Five electrons in a three-dimensional parabolic dot

N = 5 electrons have H = Σ½(pᵢ² + rᵢ²) + ΣV(rᵢⱼ) on ℝ³, in oscillator units, with V = 0.25/r for each of ten pair distances r. This is Hooke's atom with ω = 16 in atomic units. E is the ground-state energy.

Bounds are rounded outwards (lower ones down, upper ones up), and the constants in the tangent bound in the safe direction. Gaps come from the printed numbers.

Filling shells gives 2 × 1.5 + 3 × 2.5 = 10.5 for V = 0, of which 9 is internal. Keeping fractions x of the internal kinetic energy and y of the trap leaves 9√(xy).

Tangent: convexity in r² gives 1/r ≥ 3/(2 × 2.2) − r²/(2 × 2.2³). Over 10 pairs that uses 5 × 0.25/2.2³ ≤ 0.11740 of the trap, so E ≥ 1.5 + 9√0.88260 + 3.75/2.2, at least 11.65.

Pairs: give them 0.05 of the kinetic energy and 0.18 of the trap, as 0.1p²/5 + 0.18r²/10 + 0.25/r each. Its levels are certified to be at least 0.2305 if even and 0.2417 if odd, and the Young diagram [2²,1] allows the most even pairs, (10 − 2)/2 = 4. So E ≥ 1.5 + 9√(0.95 × 0.82) + 4 × 0.2305 + 6 × 0.2417 ≥ 11.81. Giving them everything, as Hall and Post do, yields 11.43.

Onsager: centre a countercharge 5 on the centre of mass, ρ = 0, filling a ball of radius 2.2. Its potential is at least 7.5(1 − ρ²/14.52)/2.2, and its self-energy is 15/2.2. Spreading each electron in a ball of radius 2.2/∛5 costs at most 0.9∛5/2.2. As field energy is positive, ΣV + 0.11739 × ½Σρᵢ² ≥ 0.25 × (10.227 − 3.498) up to rounding, so E ≥ 1.5 + 9√0.88261 + 1.682, at least 11.63.

From above, average the C(6, 3) determinants of least quanta at internal frequency Ω. By relative quanta q, with 1/r in units of √(Ω/2π):
q | pairs | ⟨1/r⟩ | product
0 | 31/10 | 2 | 6.200
1 | 63/10 | 4/3 | 8.400
2 | 3/5 | 7/6 | 0.700
The sum is 15.300, so the energy is 1.5 + 4.5(Ω + 1/Ω) + 1.526√Ω, and Ω = 0.92 gives E ≤ 12.00.

Relative to the shift 12.00 − 10.5, the gaps are 23% for the tangent, 13% for pairs and 25% for Onsager, so 11.81 ≤ E ≤ 12.00.

For other N:
N | free | tangent point | tangent bound | radius | Onsager | Ω | upper
2 | 3 | 1.75 | 3.14 | 1.85 | 3.11 | 0.94 | 3.20
4 | 8 | 2.15 | 8.71 | 2.15 | 8.67 | 0.93 | 8.93
6 | 13 | 2.25 | 14.71 | 2.2 | 14.72 | 0.91 | 15.21
10 | 25 | 2.4 | 29.80 | 2.35 | 30.12 | 0.88 | 31.15